Eight strictly correlated dipoles in a Gaussian dot with a dome-shaped core

In the continuous plane, eight dipoles have a density ρ that is the sum of a part ∝ (1 − r²/4) for r < 2, holding 0.5, and a part ∝ exp(−r²/9), holding 7.5. Pairs at distance d repel with w = 1/d³. V is the least mean repulsion of any plan, a joint distribution of the 8 positions with density ρ.

Bounds on V are rounded outwards (lower ones down, upper ones up), and percentages come from the printed numbers unless stated otherwise.

A first bound uses only ∫r²ρ = 0.5·(4/3) + 7.5·9 = 409/6. As Σ_{i<j} d² = 8Σ|r_i|² − |Σr_i|², the mean d² of the 28 pairs is at most (2/7)·(409/6) ≈ 19.5, and since w is falling and convex in d², V is at least 28 times w at that d²: V ≥ 0.32.

Upper bounds. The mean number N(r) within r is 1, 2, … at r = 0.996, 1.47, 1.91, 2.38, 2.87, 3.45, 4.26. Cut ρ into 1600 thin annuli of equal weight, deal them into 200 equally likely configurations, optimize each one's angles and rotate it at random. Placing dipoles at N(r) = t, 1 + t, 2 + t, … for 0 < t < 1 gives V ≤ 1.17657, the zigzag t, 2 − t, 2 + t, 4 − t, 4 + t, … gives 1.11860, and annealing the deal gives 1.09868 (3 s).

Lower bounds. Suppose w ≥ g = u(r) + u(r′) + Σ_{l≤L} K_l(r, r′) cos lθ at all radii and mutual angles θ, where each kernel K_l is positive semidefinite. Summed over all pairs and self-pairs, its term is a sum of squared multipole moments, which average at least those of ρ (zero for l > 0). So V ≥ 7∫ρu + ½∬ρρK₀ − ½Σ∫ρK_l(r, r). A semidefinite program finds g in 18 radial splines, and interval arithmetic checks it everywhere, lowering it slightly where needed. Gaps to the best plan are relative to its repulsion:
L | unknowns | V ≥ | gap | time | g at r = r′ = 2.4
0 | 171 | 0.52124 | 53% | 6 s | 0.0090
1 | 342 | 0.89918 | 18% | 12 s | 0.0242 + 0.0238 cos θ
2 | 513 | 1.04659 | 4.7% | 11 s | 0.0435 + 0.0549 cos θ + 0.0205 cos 2θ
3 | 684 | 1.09328 | 0.49% | 9 s | 0.0596 + 0.0803 cos θ + 0.0373 cos 2θ + 0.0122 cos 3θ
4 | 855 | 1.09562 | 0.28% | 12 s | 0.0636 + 0.0861 cos θ + 0.0422 cos 2θ + 0.0152 cos 3θ + 0.0021 cos 4θ
6 | 1197 | 1.09599 | 0.24% | 19 s | 0.0630 + 0.0854 cos θ + 0.0417 cos 2θ + 0.0148 cos 3θ + 0.0017 cos 4θ + 0.0001 cos 5θ + 0.0001 cos 6θ
8 | 1539 | 1.09668 | 0.18% | 21 s | 0.0621 + 0.0837 cos θ + 0.0396 cos 2θ + 0.0146 cos 3θ + 0.0015 cos 4θ + 0.0003 cos 5θ + 0.0002 cos 6θ + 0.0007 cos 7θ
12 | 2223 | 1.09669 | 0.18% | 43 s | 0.0620 + 0.0837 cos θ + 0.0396 cos 2θ + 0.0145 cos 3θ + 0.0014 cos 4θ + 0.0003 cos 5θ + 0.0002 cos 6θ + 0.0008 cos 7θ + 0.0001 cos 8θ
Terms of g under 0.00005 in size are left out.

So 1.09669 ≤ V ≤ 1.09868. What follows is uncertified. In the best plan, multipole fluctuations account for 5% of the unrounded gap (l = 0), 22% (l = 1), 6% (l = 2), 3% (l = 3) and 2% (l = 7). The rest is any other l, w − g on the plan's pairs, and discretization.

The bound's derivative approximates the Kantorovich potential v = δV/δρ; a trap −v would balance the repulsion. The last three columns are averages over the best plan, for a dipole at r and for the count within r:
r | N(r) | ρ | v − v(5.7) | outward force | distance to nearest neighbour | count's variance
0.43 | 0.20 | 0.34 | 0.910 | 0.18 | 1.9 | 0.16
0.76 | 0.60 | 0.32 | 0.829 | 0.29 | 1.9 | 0.24
1.2 | 1.40 | 0.28 | 0.686 | 0.36 | 1.9 | 0.24
1.5 | 2.06 | 0.24 | 0.580 | 0.35 | 1.9 | 0.50
1.9 | 2.97 | 0.19 | 0.445 | 0.31 | 2.0 | 0.23
2.2 | 3.62 | 0.15 | 0.358 | 0.27 | 2.2 | 0.26
2.6 | 4.46 | 0.13 | 0.262 | 0.21 | 2.3 | 0.56
2.9 | 5.05 | 0.10 | 0.205 | 0.17 | 2.4 | 0.60
3.4 | 5.92 | 0.073 | 0.133 | 0.12 | 2.7 | 0.10
3.9 | 6.62 | 0.049 | 0.0824 | 0.083 | 3.0 | 0.42
4.8 | 7.42 | 0.021 | 0.0282 | 0.042 | 3.7 | 0.56
5.7 | 7.80 | 0.0072 | 0 | 0.022 | 4.3 | 0.21

How closely the rounded series for g follow w at r = r′ = 2.4 (rounded and not yet lowered, they can slightly exceed it):
θ | w | L = 1 | L = 2 | L = 4 | L = 12
15° | 4.0661 | 0.0472 | 0.1143 | 0.1951 | 0.1879
30° | 0.5215 | 0.0448 | 0.1013 | 0.1582 | 0.1524
45° | 0.1613 | 0.0410 | 0.0823 | 0.1116 | 0.1100
60° | 0.0723 | 0.0361 | 0.0607 | 0.0693 | 0.0696
75° | 0.0401 | 0.0304 | 0.0400 | 0.0396 | 0.0393
90° | 0.0256 | 0.0242 | 0.0230 | 0.0235 | 0.0237
105° | 0.0181 | 0.0180 | 0.0115 | 0.0166 | 0.0174
120° | 0.0139 | 0.0123 | 0.0058 | 0.0136 | 0.0138
150° | 0.0100 | 0.0036 | 0.0062 | 0.0091 | 0.0093
180° | 0.0090 | 0.0004 | 0.0091 | 0.0066 | 0.0040

Each program's dual is a relaxed pair distribution. In any plan 8 + 2⟨Σ_{i<j} cos lθ⟩ is a mean square, but these distributions need to keep it nonnegative only for l ≤ L:
l | L = 1 | L = 2 | L = 4 | L = 12 | plan
1 | 0.5 | 0.05 | 0.2 | 0.1 | 0.2
2 | −41 | 2.0 | 1.4 | 1.9 | 2.0
3 | 25 | −28 | 2.7 | 2.4 | 2.1
4 | 48 | 33 | 1.7 | 1.5 | 0.5
5 | −18 | 4 | 12 | 13 | 6
6 | −15 | 26 | 18 | 19 | 22

Some of the plan's configurations, as radii and angles from the outermost, with their repulsion before rounding:
5.8 at 0°, 5.1 at 77°, 2.5 at 255°, 2.4 at 187°, 2.0 at 323°, 1.9 at 118°, 1.6 at 39°, 0.31 at 228°: repulsion 1.07
5.0 at 0°, 4.2 at 70°, 2.8 at 247°, 2.6 at 181°, 2.1 at 313°, 1.7 at 115°, 1.4 at 30°, 0.53 at 227°: repulsion 1.10
4.7 at 0°, 3.7 at 67°, 3.2 at 243°, 2.7 at 178°, 2.2 at 307°, 1.6 at 114°, 1.3 at 22°, 0.69 at 231°: repulsion 1.11
4.4 at 0°, 3.5 at 119°, 3.4 at 294°, 2.8 at 184°, 2.3 at 56°, 1.5 at 244°, 1.2 at 343°, 0.83 at 130°: repulsion 1.11
4.3 at 0°, 3.8 at 122°, 3.2 at 295°, 2.9 at 186°, 2.4 at 59°, 1.3 at 244°, 1.1 at 350°, 0.94 at 128°: repulsion 1.11